Three-index conditions on a few orbitals: singlet BS⁺, (6e, 7o)

The bond length is set to 1.58 Å. H is the Coulomb Hamiltonian of 6 electrons in the 7 natural orbitals of a ¹A₁ CASSCF/cc-pVTZ solution, with 7 inner orbitals (5 a₁, 1 b₁, 1 b₂) kept full. This finite model is defined by its integrals in double precision, and its lower bounds say nothing about the continuum.

Orbitals (C2v labels; main atomic weights; outer means beyond the valence shells):
1 (b₁), 2 (b₂): π; S 3p 67%, B 2p 31%
3 (a₁): σ; S 3p 51%, B 2s 27%
4 (b₁), 5 (b₂): π*; B 2p 61%, S 3p 31%
6 (a₁): σ*; B 2s 47%, S 3p 29%
7 (a₁): outer S dδ

The determinant Φ with occupations |2220000⟩ lies at −421.7584 hartree. E is H's lowest singlet eigenvalue, in millihartree (mEh) from there, and −E will be called the correlation energy. On which orbitals must T1 and T2′ be imposed to mend the DQG lower bound?

Energy bounds are rounded outwards (lower ones down, upper ones up). The gaps and percentages that follow come from the printed numbers.

⟨H⟩ is linear in the one- and two-electron density matrices (the moments), so its minimum under conditions that every state obeys is a lower bound, here certified in interval arithmetic. The minimizing moments are called the optimum. With annihilators a, occupations n = a†a and their total N, ⟨B†B⟩ ≥ 0 for any linear combination B of monomials aa (D), a†a† (Q) or a†a (G). For aaa (T1) or a†aa (T2), the three-electron terms cancel in ⟨B†B + BB†⟩ ≥ 0. T2′ is ⟨B†B + CC†⟩ ≥ 0, where C is of type a†aa and B adds single annihilators to it. The moments are spin-invariant, and obey the sum rules ⟨X(N − 6)⟩ = ⟨XS_z⟩ = 0 for X = 1 or a†a.

Full CI (142 ¹A₁ functions) gives a state Ψ with the leading weights |2220000⟩ 0.892, |1211010⟩ 0.016, |2110110⟩ 0.016, |1121100⟩ 0.015, |0222000⟩ 0.013, |2020200⟩ 0.013 and occupations 1.926, 1.926, 1.920, 0.076, 0.076, 0.064, 0.012. Ψ proves E ≤ −120.959 and is numerically exact, so a lower bound's gap to that is its own slack. DQG gives E ≥ −140.28 in 0.05 s, a gap of 19.321 mEh, or 16% of the correlation energy.

Restricted to k orbitals, T1 and T2′ are matrices with one row for each operator, or k(2k² − k + 1) spin-adapted rows. The DQG optimum, with (uncertified) occupations 1.907, 1.907, 1.910, 0.087, 0.087, 0.079, 0.024, violates them by over 10⁻⁵ on 3 of the 21 pairs, 28 of the 35 triples and 35 of the 35 quadruples of orbitals. An eigenvalue is the least value of a condition's mean square over B with coefficients of norm 1. Each line below adds the conditions on one of the most violated sets to DQG, or on all sets of a size at once, as separate matrices.
orbitals | rows | lowest eigenvalue | E ≥ | DQG gap closed
{1,5} | 14 | −0.0054 | −140.21 | 0.4%
{2,4} | 14 | −0.0054 | −140.21 | 0.4%
{1,5,6} | 48 | −0.0099 | −139.99 | 1.5%
{2,4,6} | 48 | −0.0099 | −139.99 | 1.5%
{1,4,5} | 48 | −0.0078 | −139.88 | 2.1%
{1,2,4,5} | 116 | −0.012 | −139.18 | 5.7%
{1,5,6,7} | 116 | −0.011 | −139.36 | 4.8%
{2,4,6,7} | 116 | −0.011 | −139.36 | 4.8%
{1,4,5,6} | 116 | −0.011 | −139.84 | 2.3%
all pairs | 294 | – | −140.06 | 1.1%
all triples | 1680 | – | −138.59 | 8.7%
all quadruples | 4060 | – | −134.22 | 31%

Now grow the best of those quadruples, 1, 2 [π] and 4, 5 [π*], by adding each time the orbital that exposes the lowest eigenvalue. The DQG optimum violates T1 on the set. Take B₁ = a₅↓a₂↑a₁↑ and B₂ = a₅↑a₂↑a₁↓ (braces are anticommutators).
rounded mean of | Ψ | DQG
{B₁†, B₁} = n₁↑n₂↑n₅↓ + (1−n₁↑)(1−n₂↑)(1−n₅↓) = 1 − n₁↑ − n₂↑ − n₅↓ + n₁↑n₂↑ + n₁↑n₅↓ + n₂↑n₅↓ | 0.0160 | 0.0070
{B₂†, B₂} = n₁↓n₂↑n₅↑ + (1−n₁↓)(1−n₂↑)(1−n₅↑) | 0.0075 | 0.0063
{B₁†, B₂} = [n₂↑ + (1−n₂↑)]a†₁↑a†₅↓a₅↑a₁↓ = a†₁↑a†₅↓a₅↑a₁↓ | 0.0023 | 0.0079
In the last column the cross term's size exceeds the Cauchy–Schwarz limit √(0.0070×0.0063) = 0.0066. For B = B₁ − B₂, ⟨B†B + BB†⟩ = 0.0070 + 0.0063 − 2×0.0079 = −0.0025, against 0.0189 in Ψ.
The DQG optimum violates T2′ on the set. Take B₁ = a†₄↓a₅↑a₂↓ and B₂ = a†₄↑a₅↑a₂↑.
rounded mean of | Ψ | DQG
{B₁†, B₁} = n₂↓(1−n₄↓)n₅↑ + (1−n₂↓)n₄↓(1−n₅↑) = n₄↓ − n₂↓n₄↓ + n₂↓n₅↑ − n₄↓n₅↑ | 0.0162 | 0.0095
{B₂†, B₂} = n₂↑(1−n₄↑)n₅↑ + (1−n₂↑)n₄↑(1−n₅↑) | 0.0077 | 0.0004
{B₁†, B₂} = −[n₅↑ + (1−n₅↑)]a†₂↓a†₄↑a₄↓a₂↑ = −a†₂↓a†₄↑a₄↓a₂↑ | −0.0023 | −0.0079
In the last column the cross term's size exceeds the Cauchy–Schwarz limit √(0.0095×0.0004) = 0.0019. For B = B₁ + B₂, ⟨B†B + BB†⟩ = 0.0095 + 0.0004 − 2×0.0079 = −0.0059, against 0.0193 in Ψ. With 116 rows on {1,2,4,5} (0.08 s), E ≥ −139.18: 5.7% of the DQG gap is closed.

Adding orbital 3, 6 or 7 would expose an eigenvalue of −0.0060, −0.0041 or −0.0090, so 7 [outer S dδ] is next. The previous optimum violates T1 on the enlarged set. For B = a₇↑a₂↑a₁↑, {B†, B} = n₁↑n₂↑n₇↑ + (1−n₁↑)(1−n₂↑)(1−n₇↑) = 1 − n₁↑ − n₂↑ − n₇↑ + n₁↑n₂↑ + n₁↑n₇↑ + n₂↑n₇↑ has the mean 0.004 in Ψ, but −0.006 in that optimum.
The previous optimum violates T2′ on the enlarged set. Take B₁ = a†₄↓a₇↑a₂↓ and B₂ = a†₄↑a₇↑a₂↑.
rounded mean of | Ψ | optimum
{B₁†, B₁} = n₂↓(1−n₄↓)n₇↑ + (1−n₂↓)n₄↓(1−n₇↑) = n₄↓ − n₂↓n₄↓ + n₂↓n₇↑ − n₄↓n₇↑ | 0.0082 | 0.0025
{B₂†, B₂} = n₂↑(1−n₄↑)n₇↑ + (1−n₂↑)n₄↑(1−n₇↑) | 0.0076 | 0.0025
{B₁†, B₂} = −[n₇↑ + (1−n₇↑)]a†₂↓a†₄↑a₄↓a₂↑ = −a†₂↓a†₄↑a₄↓a₂↑ | −0.0023 | −0.0055
In the last column the cross term's size exceeds the Cauchy–Schwarz limit √(0.0025×0.0025) = 0.0025. For B = B₁ + B₂, ⟨B†B + BB†⟩ = 0.0025 + 0.0025 − 2×0.0055 = −0.0060, against 0.0112 in Ψ. With 230 rows on {1,2,4,5,7} (0.1 s), E ≥ −137.01: 17% of the DQG gap is closed.

Adding orbital 3 or 6 would expose an eigenvalue of −0.012 or −0.0061, so 3 [σ] is next. The previous optimum violates T1 on the enlarged set. Take B₁ = a₇↓a₇↑a₄↑, B₂ = a₄↑a₃↓a₃↑ and B₃ = a₄↑a₁↓a₁↑.
rounded mean of | Ψ | optimum
{B₁†, B₁} = n₄↑n₇↑n₇↓ + (1−n₄↑)(1−n₇↑)(1−n₇↓) = 1 − n₄↑ − n₇↑ − n₇↓ + n₄↑n₇↑ + n₄↑n₇↓ + n₇↑n₇↓ | 0.9544 | 0.9508
{B₂†, B₂} = n₃↑n₃↓n₄↑ + (1−n₃↑)(1−n₃↓)(1−n₄↑) | 0.0357 | 0.0391
{B₃†, B₃} = n₁↑n₁↓n₄↑ + (1−n₁↑)(1−n₁↓)(1−n₄↑) | 0.0067 | 0.0080
{B₁†, B₂} = [n₄↑ + (1−n₄↑)]a†₇↑a†₇↓a₃↓a₃↑ = a†₇↑a†₇↓a₃↓a₃↑ | −0.0089 | −0.0023
{B₁†, B₃} = [n₄↑ + (1−n₄↑)]a†₇↑a†₇↓a₁↓a₁↑ = a†₇↑a†₇↓a₁↓a₁↑ | −0.0349 | −0.0579
{B₂†, B₃} = [n₄↑ + (1−n₄↑)]a†₃↑a†₃↓a₁↓a₁↑ = a†₃↑a†₃↓a₁↓a₁↑ | 0.0119 | 0.0163
For B = B₁ − 5B₂ + 12B₃, the last column gives ⟨B†B + BB†⟩ = 0.9508 + 25×0.0391 + 144×0.0080 + 10×0.0023 − 24×0.0579 − 120×0.0163 = −0.2423, against 0.6351 in Ψ.
The previous optimum violates T2′ on the enlarged set. Take B₁ = a†₄↑a₇↑a₁↑, B₂ = a†₅↑a₇↑a₂↑ and B₃ = a†₇↓a₇↑a₃↓.
rounded mean of | Ψ | optimum
{B₁†, B₁} = n₁↑(1−n₄↑)n₇↑ + (1−n₁↑)n₄↑(1−n₇↑) = n₄↑ − n₁↑n₄↑ + n₁↑n₇↑ − n₄↑n₇↑ | 0.0337 | 0.0355
{B₂†, B₂} = n₂↑(1−n₅↑)n₇↑ + (1−n₂↑)n₅↑(1−n₇↑) | 0.0337 | 0.0355
{B₃†, B₃} = n₃↓n₇↑(1−n₇↓) + (1−n₃↓)(1−n₇↑)n₇↓ | 0.0024 | 0.0002
{B₁†, B₂} = −[n₇↑ + (1−n₇↑)]a†₁↑a†₅↑a₄↑a₂↑ = −a†₁↑a†₅↑a₄↑a₂↑ | 0.0234 | 0.0282
{B₁†, B₃} = −[n₇↑ + (1−n₇↑)]a†₁↑a†₇↓a₄↑a₃↓ = −a†₁↑a†₇↓a₄↑a₃↓ | −0.0017 | −0.0032
{B₂†, B₃} = −[n₇↑ + (1−n₇↑)]a†₂↑a†₇↓a₅↑a₃↓ = −a†₂↑a†₇↓a₅↑a₃↓ | 0.0017 | 0.0032
For B = B₁ − B₂ + 2B₃, the last column gives ⟨B†B + BB†⟩ = 0.0355 + 0.0355 + 4×0.0002 − 2×0.0282 − 4×0.0032 − 4×0.0032 = −0.0102, against 0.0166 in Ψ. With 402 rows on {1,2,3,4,5,7} (0.2 s), E ≥ −129.72: 55% of the DQG gap is closed.

Orbital 6 [σ*] comes last. With 644 rows on {1,2,3,4,5,6,7} (0.5 s), E ≥ −122.158: 94% of the DQG gap is closed, and 1.199 mEh (0.99% of the correlation energy) is left.

Leaving one orbital out loses part of the full gain, from DQG to T1 and T2′ on all orbitals:
orbital | occupation in Ψ | E ≥ | share of the full gain lost
1 [π] | 1.926 | −131.69 | 53%
2 [π] | 1.926 | −131.69 | 53%
3 [σ] | 1.920 | −134.27 | 67%
4 [π*] | 0.076 | −131.47 | 51%
5 [π*] | 0.076 | −131.47 | 51%
6 [σ*] | 0.064 | −129.72 | 42%
7 [outer S dδ] | 0.012 | −132.17 | 55%

So 6 of the 7 orbitals, with 62% of the rows, bring 58% of what all 7 gain.